Which solvable potential comes closest to a linear potential with a Yukawa centre?

In the continuum in three dimensions, H = −∇² + V(r) (ħ = 1, mass ½), with V(r) = r − 4e^(−2r)/r. With n radial nodes, bound the levels (n = 0, ℓ = 3), (n = 1, ℓ = 2), (n = 0, ℓ = 4) and (n = 2, ℓ = 3) by pointwise comparison with solvable potentials. Errors, in brackets, are relative to the kinetic energy.

Bounds are rounded outwards (lower ones down, upper ones up). Errors and the gap come from the printed numbers.

Let U be V plus the centrifugal term. If U − W ≥ c everywhere, min–max puts each level above c plus W's level, and U − W ≤ c puts it below. Each c is proved in interval arithmetic, for rounded parameters. Only some of the forms tried are listed. On each side the last is the best, leaving aside any that barely improves on a simpler one. Errors are measured from the middle of the node count's interval.

For n = 0, ℓ = 3, U = r − 4e^(−2r)/r + 12/r², and a validated node count gives 5.04293 < E < 5.04294, with a kinetic energy near 1.70.
- The Coulomb form, W = s(s − 1)/r² − b/r, has the level −b²/(2n + 2s)². With s = 4 and b = 10.1: W = 12/r² − 10.1/r and U − W ≥ 6.353, tightest at r ≈ 3.2. Adding −(10.1/8)² ≈ −1.594 gives E ≥ 4.75 (17%).
- The Pöschl–Teller form, W = α²s(s − 1)/sinh²(αr) − α²b(b + 1) sech²(αr), has the level −α²(b − s − 2n)² if b > s + 2n. With α = 0.16, s = 3.74 and b = 16.8: W = 0.26233856/sinh²(0.16r) − 7.655424 sech²(0.16r) and U − W ≥ 9.40239, tightest at r ≈ 4.0. Adding −(0.16·13.06)² ≈ −4.36643 gives E ≥ 5.0359 (0.41%).
- From below, the search found no gain from moving s away from 4 in the Coulomb form.
- The oscillator form, W = s(s − 1)/r² + b²r², has the level b(4n + 2s + 1). With s = 4 and b = 0.382: W = 12/r² + 0.145924r² and U − W ≤ 1.713, tightest at r ≈ 3.4. Adding 0.382·9 ≈ 3.438 gives E ≤ 5.16 (6.9%).
- The trigonometric Rosen–Morse form, W = s(s − 1)α²/sin²(αr) − bα cot(αr), has the level −b²/(2n + 2s)² + α²(n + s)² inside a wall at π/α. With α = 0.31, s = 4.98 and b = 10: W = 1.90474044/sin²(0.31r) − 3.1 cot(0.31r) and U − W ≤ 3.6852, tightest at r ≈ 2.4 and 4.1. Adding 1.5438² − (10/9.96)² ≈ 1.3753 gives E ≤ 5.061 (1.1%).
- From above, the search found no gain from moving s away from 4 in the oscillator form.
The gap is 1.5%. This is how far the two best curves lie from U:
r | 1.8 | 2.5 | 3.3 | 4.2 | 5.3
probability inside r | 2% | 16% | 50% | 84% | 98%
Pöschl–Teller, below | 0.0178 | 0.0022 | 0.0029 | 0.0008 | 0.0466
trigonometric Rosen–Morse, above | 0.0695 | 0.0012 | 0.0074 | 0.0005 | 0.0969

For n = 1, ℓ = 2, U = r − 4e^(−2r)/r + 6/r², and a validated node count gives 5.5958 < E < 5.5959, with a kinetic energy near 1.92.
- Coulomb, with s = 3 and b = 10.1: W = 6/r² − 10.1/r and U − W ≥ 6.353, tightest at r ≈ 3.2. Adding −(10.1/8)² ≈ −1.594 gives E ≥ 4.75 (44%).
- Pöschl–Teller, with α = 0.15, s = 2.68 and b = 19: W = 0.101304/sinh²(0.15r) − 8.55 sech²(0.15r) and U − W ≥ 10.1901, tightest at r ≈ 1.7 and 5.0. Adding −(0.15·14.32)² ≈ −4.6139 gives E ≥ 5.576 (1.0%).
- Oscillator, with s = 3 and b = 0.357: W = 6/r² + 0.127449r² and U − W ≤ 1.962, tightest at r ≈ 3.9. Adding 0.357·11 ≈ 3.927 gives E ≤ 5.89 (15%).
- Trigonometric Rosen–Morse, with α = 0.33, s = 3.8 and b = 8.11: W = 1.158696/sin²(0.33r) − 2.6763 cot(0.33r) and U − W ≤ 3.8662, tightest at r ≈ 1.6 and 4.8. Adding 1.584² − (8.11/9.6)² ≈ 1.7954 gives E ≤ 5.662 (3.4%).

For n = 0, ℓ = 4, U = r − 4e^(−2r)/r + 20/r², and a validated node count gives 5.79169 < E < 5.79170, with a kinetic energy near 1.94.
- Coulomb, with s = 5 and b = 13.5: W = 20/r² − 13.5/r and U − W ≥ 7.347, tightest at r ≈ 3.7. Adding −(13.5/10)² ≈ −1.823 gives E ≥ 5.52 (14%).
- Pöschl–Teller, with α = 0.14, s = 4.73 and b = 20.7: W = 0.34580084/sinh²(0.14r) − 8.804124 sech²(0.14r) and U − W ≥ 10.78513, tightest at r ≈ 2.7 and 4.6. Adding −(0.14·15.97)² ≈ −4.99880 gives E ≥ 5.7863 (0.28%).
- Oscillator, with s = 5 and b = 0.356: W = 20/r² + 0.126736r² and U − W ≤ 1.9723, tightest at r ≈ 4.0. Adding 0.356·11 ≈ 3.9160 gives E ≤ 5.889 (5.0%).
- Trigonometric Rosen–Morse, with α = 0.26, s = 6.34 and b = 14.4: W = 2.28863856/sin²(0.26r) − 3.744 cot(0.26r) and U − W ≤ 4.3771, tightest at r ≈ 2.9 and 4.8. Adding 1.6484² − (14.4/12.68)² ≈ 1.4275 gives E ≤ 5.805 (0.69%).

For n = 2, ℓ = 3, U = r − 4e^(−2r)/r + 12/r², and a validated node count gives 7.4906 < E < 7.4907, with a kinetic energy near 2.52.
- Coulomb, with s = 4 and b = 17.4: W = 12/r² − 17.4/r and U − W ≥ 8.342, tightest at r ≈ 4.2. Adding −(17.4/12)² ≈ −2.103 gives E ≥ 6.23 (50%).
- Pöschl–Teller, with α = 0.12, s = 3.67 and b = 27: W = 0.14110416/sinh²(0.12r) − 10.8864 sech²(0.12r) and U − W ≥ 12.84, tightest at r ≈ 2.1 and 6.4. Adding −(0.12·19.33)² ≈ −5.3805 gives E ≥ 7.459 (1.3%).
- Oscillator, with s = 4 and b = 0.308: W = 12/r² + 0.094864r² and U − W ≤ 2.636, tightest at r ≈ 5.3. Adding 0.308·17 ≈ 5.236 gives E ≤ 7.88 (15%).
- Trigonometric Rosen–Morse, with α = 0.25, s = 5.38 and b = 14.3: W = 1.472775/sin²(0.25r) − 3.575 cot(0.25r) and U − W ≤ 5.1147, tightest at r ≈ 6.4. Adding 1.845² − (14.3/14.76)² ≈ 2.4654 gives E ≤ 7.581 (3.6%).

By these comparisons, the step from (n = 0, ℓ = 3) up to (n = 1, ℓ = 2) is between 0.51 and 0.63, which proves their order.